Two-electron density-matrix bounds for singlet o-benzyne (C₆H₄), (12e, 12o)

The model geometry, chosen for the singlet, is planar C2v, with these bond lengths in Å: C1–C2 1.27; C1–C6, C2–C3 1.36; C3–C4, C5–C6 1.41; C4–C5 1.39; C3–H1, C6–H4 1.08; C4–H2, C5–H3 1.08. Angles: C5–C4–C3 123°, H2–C4–C3 118°, H1–C3–C4 123°. H is the Coulomb Hamiltonian of 12 electrons in the 12 natural orbitals of a ¹A₁ CASSCF/def2-SVP solution, with 14 inner orbitals (8 a₁, 6 b₂) kept full. This finite model is defined by its integrals in double precision, and its lower bounds say nothing about the continuum.

Orbitals (C2v labels; main atomic weights):
1 (a₁): σ(C3–C4, C5–C6); C4/C5 2p 42%, C3/C6 2p 38%
2 (b₂): σ(C3–C4, C5–C6); C3/C6 2p 40%, C4/C5 2p 33%
3 (b₁): π(C–C); C4/C5 2p 36%, C1/C2 2p 32%, C3/C6 2p 32%
4 (b₁): π(C1–C2, C4–C5); C1/C2 2p 54%, C4/C5 2p 46%
5 (a₂): π(C–C); C3/C6 2p 68%, C4/C5 2p 19%
6 (a₁): in-plane π(C1–C2); C1/C2 2p 79%, C1/C2 2s 16%
7 (b₂): in-plane π*(C1–C2); C1/C2 2p 78%, C1/C2 2s 15%
8 (b₁): π*(C–C); C3/C6 2p 68%, C4/C5 2p 19%
9 (a₂): π*(C1–C2, C4–C5); C1/C2 2p 52%, C4/C5 2p 47%
10 (a₂): π*(C–C); C1/C2 2p 35%, C4/C5 2p 34%, C3/C6 2p 31%
11 (a₁): σ*(C3–C4, C5–C6); C3/C6 2p 30%, C4/C5 2p 27%, C3/C6 2s 20%
12 (b₂): σ*(C3–C4, C5–C6); C4/C5 2p 30%, C3/C6 2p 29%, C4/C5 2s 21%

The determinant Φ with occupations |222222000000⟩ lies at −229.2073 hartree. E is H's lowest singlet eigenvalue, in millihartree (mEh) from there, and −E will be called the correlation energy. How closely does each positivity condition bound E, and what does it forbid?

Energy bounds are rounded outwards (lower ones down, upper ones up). The gaps and percentages that follow come from the printed numbers, and are rounded down where marked ≥.

⟨H⟩ is linear in the one- and two-electron density matrices (the moments), so its minimum under conditions that every state obeys is a lower bound, here certified in interval arithmetic. The minimizing moments are called the optimum. With annihilators a, occupations n = a†a and their total N, ⟨B†B⟩ ≥ 0 for any linear combination B of monomials aa (D), a†a† (Q) or a†a (G). For aaa (T1) or a†aa (T2), the three-electron terms cancel in ⟨B†B + BB†⟩ ≥ 0. The moments are spin-invariant, and obey the sum rules ⟨X(N − 12)⟩ = ⟨XS_z⟩ = 0 for X = 1 or a†a. So the 12 electrons form 21 singlet and 45 triplet pairs, as do the 12 holes. The 1,428 distinct moments fill blocks of these sizes.
operators | A₁ | A₂ | B₁ | B₂
D, Q, spin 0 | 24 | 18 | 18 | 18
D, Q, spin 1 | 12 | 18 | 18 | 18
G, spin 0 | 36 | 36 | 36 | 36
G, spin 1 | 36 | 36 | 36 | 36
T1, spin 1/2 | 143 | 143 | 143 | 143
T1, spin 3/2 | 55 | 55 | 55 | 55
T2, spin 1/2 | 432 | 432 | 432 | 432
T2, spin 3/2 | 198 | 198 | 198 | 198

H couples Φ by V = 161 mEh to a function with occupations |222220200000⟩ that lies Δ = 443 above it, so those two alone reach about Δ/2 − √(V² + Δ²/4) = −52. Full CI (56,928 ¹A₁ functions) gives a state Ψ with the leading weights |222222000000⟩ 0.804, |222220200000⟩ 0.062, |222112011000⟩ 0.018, |222202020000⟩ 0.017, |222121101000⟩ 0.013, |222022002000⟩ 0.011 and occupations 1.981, 1.980, 1.960, 1.912, 1.911, 1.831, 0.172, 0.091, 0.088, 0.037, 0.020, 0.017. Ψ proves E ≤ −197.18 and is numerically exact, so a lower bound's gap to that is its own slack. Among cheaper upper bounds, CISD (191 functions) gives −171, CISDT (1,511 functions) gives −173 and CISDTQ (7,162 functions) gives −195.34.

In the ladder, Pauli caps each spin orbital at one electron. An eigenvalue is the least value of a condition's mean square over B with coefficients of norm 1, and the last column has those below −10⁻⁵ of the next two conditions, at each optimum.
conditions | E ≥ | gap | gap over −E | seconds | eigenvalues
D | −10103 | 9905.82 | 5024% | 1.8 | Q −5.0, G −30
D+Pauli | −6856 | 6658.82 | 3377% | 1.8 | Q −1.0, G −9.7
DQ | −4402 | 4204.82 | 2132% | 1.7 | G −5.0, T1 −0.50
DG | −243.8 | 46.62 | 24% | 2.0 | Q −0.055, T1 −0.055
DQG | −237.2 | 40.02 | 20% | 2.3 | T1 −0.021, T2 −0.029
DQG+T1 | −216.30 | 19.12 | 9.7% | 5.8 | T2 −0.0091
DQG+T2 | −200.02 | 2.84 | 1.4% | 46 | T1 −0.00023
DQG+T1+T2 | −200.01 | 2.83 | 1.4% | 68 | –

D alone lets orbital 2 [σ(C3–C4, C5–C6)] hold 5.79 electrons, and Pauli closes 33% of the D gap.

The D+Pauli optimum violates Q, for example on orbitals 1, 2 [σ(C3–C4, C5–C6)]. For B = a†₁↑a†₂↑, B†B = (1−n₁↑)(1−n₂↑) = 1 − n₁↑ − n₂↑ + n₁↑n₂↑ has the rounded mean 0.000 in Ψ, but −0.988 in that optimum. In all, Q closes 37% of the D+Pauli gap. Imposing this inequality alone gives E ≥ −6813, or 1.8% of the gain from Q. All of Q on these 2 orbitals gives E ≥ −6091, or 31% of that gain.

The DQ optimum violates G, for example on orbitals 4 [π(C1–C2, C4–C5)] and 9 [π*(C1–C2, C4–C5)]. For B = a†₄↑a₉↑, B†B = (1−n₄↑)n₉↑ = n₉↑ − n₄↑n₉↑ has the mean 0.027 in Ψ, but −1.926 in that optimum. In all, G closes 99.0% of the DQ gap. Imposing this inequality alone gives E ≥ −4397, or 0.1% of the gain from G. All of G on these 2 orbitals gives E ≥ −4396, or 0.1% of that gain.

The DG optimum violates Q, for example on orbitals 4 [π(C1–C2, C4–C5)], 5 [π(C–C)] and 8 [π*(C–C)]. Take B₁ = a†₈↑a†₈↓, B₂ = a†₅↑a†₅↓ and B₃ = a†₄↑a†₄↓.
rounded mean of | Ψ | DG
B₁†B₁ = (1−n₈↑)(1−n₈↓) = 1 − n₈↑ − n₈↓ + n₈↑n₈↓ | 0.933 | 0.930
B₂†B₂ = (1−n₅↑)(1−n₅↓) = 1 − n₅↑ − n₅↓ + n₅↑n₅↓ | 0.023 | 0.025
B₃†B₃ = (1−n₄↑)(1−n₄↓) = 1 − n₄↑ − n₄↓ + n₄↑n₄↓ | 0.018 | 0.015
B₁†B₂ = a₈↓a₈↑a†₅↑a†₅↓ = a†₅↑a†₅↓a₈↓a₈↑ | −0.136 | −0.154
B₁†B₃ = a₈↓a₈↑a†₄↑a†₄↓ = a†₄↑a†₄↓a₈↓a₈↑ | −0.033 | −0.075
B₂†B₃ = a₅↓a₅↑a†₄↑a†₄↓ = a†₄↑a†₄↓a₅↓a₅↑ | 0.009 | −0.011
For B = B₁ + 3B₂ + 3B₃, the last column gives ⟨B†B⟩ = 0.930 + 9×0.025 + 9×0.015 − 6×0.154 − 6×0.075 − 18×0.011 = −0.282, against 0.450 in Ψ. In all, Q closes 14% of the DG gap. Imposing this 3×3 block alone gains next to nothing. All of Q on these 3 orbitals gains next to nothing.

The DQG optimum violates T1, for example on orbitals 4 [π(C1–C2, C4–C5)], 6 [in-plane π(C1–C2)], 7 [in-plane π*(C1–C2)] and 8 [π*(C–C)]. Take B₁ = a₇↓a₆↑a₄↑ and B₂ = a₈↓a₇↑a₆↑ (braces are anticommutators).
rounded mean of | Ψ | DQG
{B₁†, B₁} = n₄↑n₆↑n₇↓ + (1−n₄↑)(1−n₆↑)(1−n₇↓) = 1 − n₄↑ − n₆↑ − n₇↓ + n₄↑n₆↑ + n₄↑n₇↓ + n₆↑n₇↓ | 0.006 | 0.004
{B₂†, B₂} = n₆↑n₇↑n₈↓ + (1−n₆↑)(1−n₇↑)(1−n₈↓) | 0.005 | 0.000
{B₁†, B₂} = −[n₆↑ + (1−n₆↑)]a†₄↑a†₇↓a₈↓a₇↑ = −a†₄↑a†₇↓a₈↓a₇↑ | 0.000 | 0.006
In the last column B₂ has a mean square of about zero, which by Cauchy–Schwarz leaves no room for such a cross term. For B = B₁ − B₂, ⟨B†B + BB†⟩ = 0.004 + 0.000 − 2×0.006 = −0.008, against 0.011 in Ψ. In all, T1 closes 52% of the DQG gap. Imposing this 2×2 block alone gains next to nothing. All of T1 on these 4 orbitals gains next to nothing.

The DQG optimum violates T2, for example on orbitals 4 [π(C1–C2, C4–C5)], 6 [in-plane π(C1–C2)], 7 [in-plane π*(C1–C2)] and 9 [π*(C1–C2, C4–C5)]. Take B₁ = a†₉↓a₇↑a₆↑ and B₂ = a†₆↓a₆↑a₄↑.
rounded mean of | Ψ | DQG
{B₁†, B₁} = n₆↑n₇↑(1−n₉↓) + (1−n₆↑)(1−n₇↑)n₉↓ = n₉↓ + n₆↑n₇↑ − n₆↑n₉↓ − n₇↑n₉↓ | 0.003 | 0.003
{B₂†, B₂} = n₄↑n₆↑(1−n₆↓) + (1−n₄↑)(1−n₆↑)n₆↓ | 0.006 | −0.002
{B₁†, B₂} = −[n₆↑ + (1−n₆↑)]a†₆↓a†₇↑a₉↓a₄↑ = −a†₆↓a†₇↑a₉↓a₄↑ | −0.001 | −0.007
The last column's −0.002 for B₂ is already impossible, and the cross term makes it worse. For B = B₁ + B₂, ⟨B†B + BB†⟩ = 0.003 − 0.002 − 2×0.007 = −0.013, against 0.007 in Ψ. In all, T2 closes 93% of the DQG gap. Imposing this 2×2 block alone gains next to nothing. All of T2 on these 4 orbitals gives E ≥ −236.9, or 0.8% of the gain from T2.

T2 closes 85% of the DQG+T1 gap. Its eigenvalue −0.0091 at that optimum belongs to B = 0.42 n₇↑a₆↑ − 0.36 n₆↓a₆↑ + 0.34 n₇↓a₆↑ − 0.33 a†₆↓a₇↓a₇↑ + 0.22 a†₉↑a₇↑a₄↑ + …

The optima's moments, here and above, are uncertified. In this selection, n with no arrow counts both spins, and S is an orbital's spin.
rounded mean of | Ψ | DQG+T1+T2 | DQG+T1 | DQG | DQ
n₁ | 1.981 | 1.980 | 1.976 | 1.977 | 1.000
n₂ | 1.980 | 1.979 | 1.973 | 1.973 | 1.000
n₃ | 1.960 | 1.958 | 1.958 | 1.947 | 1.000
n₄ | 1.912 | 1.906 | 1.895 | 1.886 | 1.000
n₅ | 1.911 | 1.908 | 1.899 | 1.895 | 1.000
n₆ | 1.831 | 1.829 | 1.822 | 1.815 | 1.000
n₇ | 0.172 | 0.175 | 0.186 | 0.190 | 1.000
n₈ | 0.091 | 0.095 | 0.108 | 0.111 | 1.000
n₉ | 0.088 | 0.094 | 0.103 | 0.110 | 1.000
n₁₀ | 0.037 | 0.039 | 0.038 | 0.049 | 1.000
n₁₁ | 0.020 | 0.020 | 0.023 | 0.026 | 1.000
n₁₂ | 0.017 | 0.018 | 0.018 | 0.022 | 1.000
a†₇↑a†₇↓a₆↓a₆↑ | −0.252 | −0.252 | −0.257 | −0.264 | 0.000
a†₈↑a†₈↓a₅↓a₅↑ | −0.136 | −0.137 | −0.144 | −0.144 | 0.000
a†₉↑a†₉↓a₄↓a₄↑ | −0.114 | −0.115 | −0.116 | −0.120 | 0.000
S₄·S₈ | −0.017 | −0.018 | −0.023 | −0.024 | 0.000
S₅·S₉ | −0.017 | −0.018 | −0.022 | −0.026 | 0.000

So −200.01 ≤ E ≤ −197.18. CISD provably holds at least 171/237.2 ≥ 72.0% of the correlation energy by DQG, and 171/200.01 ≥ 85.4% by DQG+T1+T2.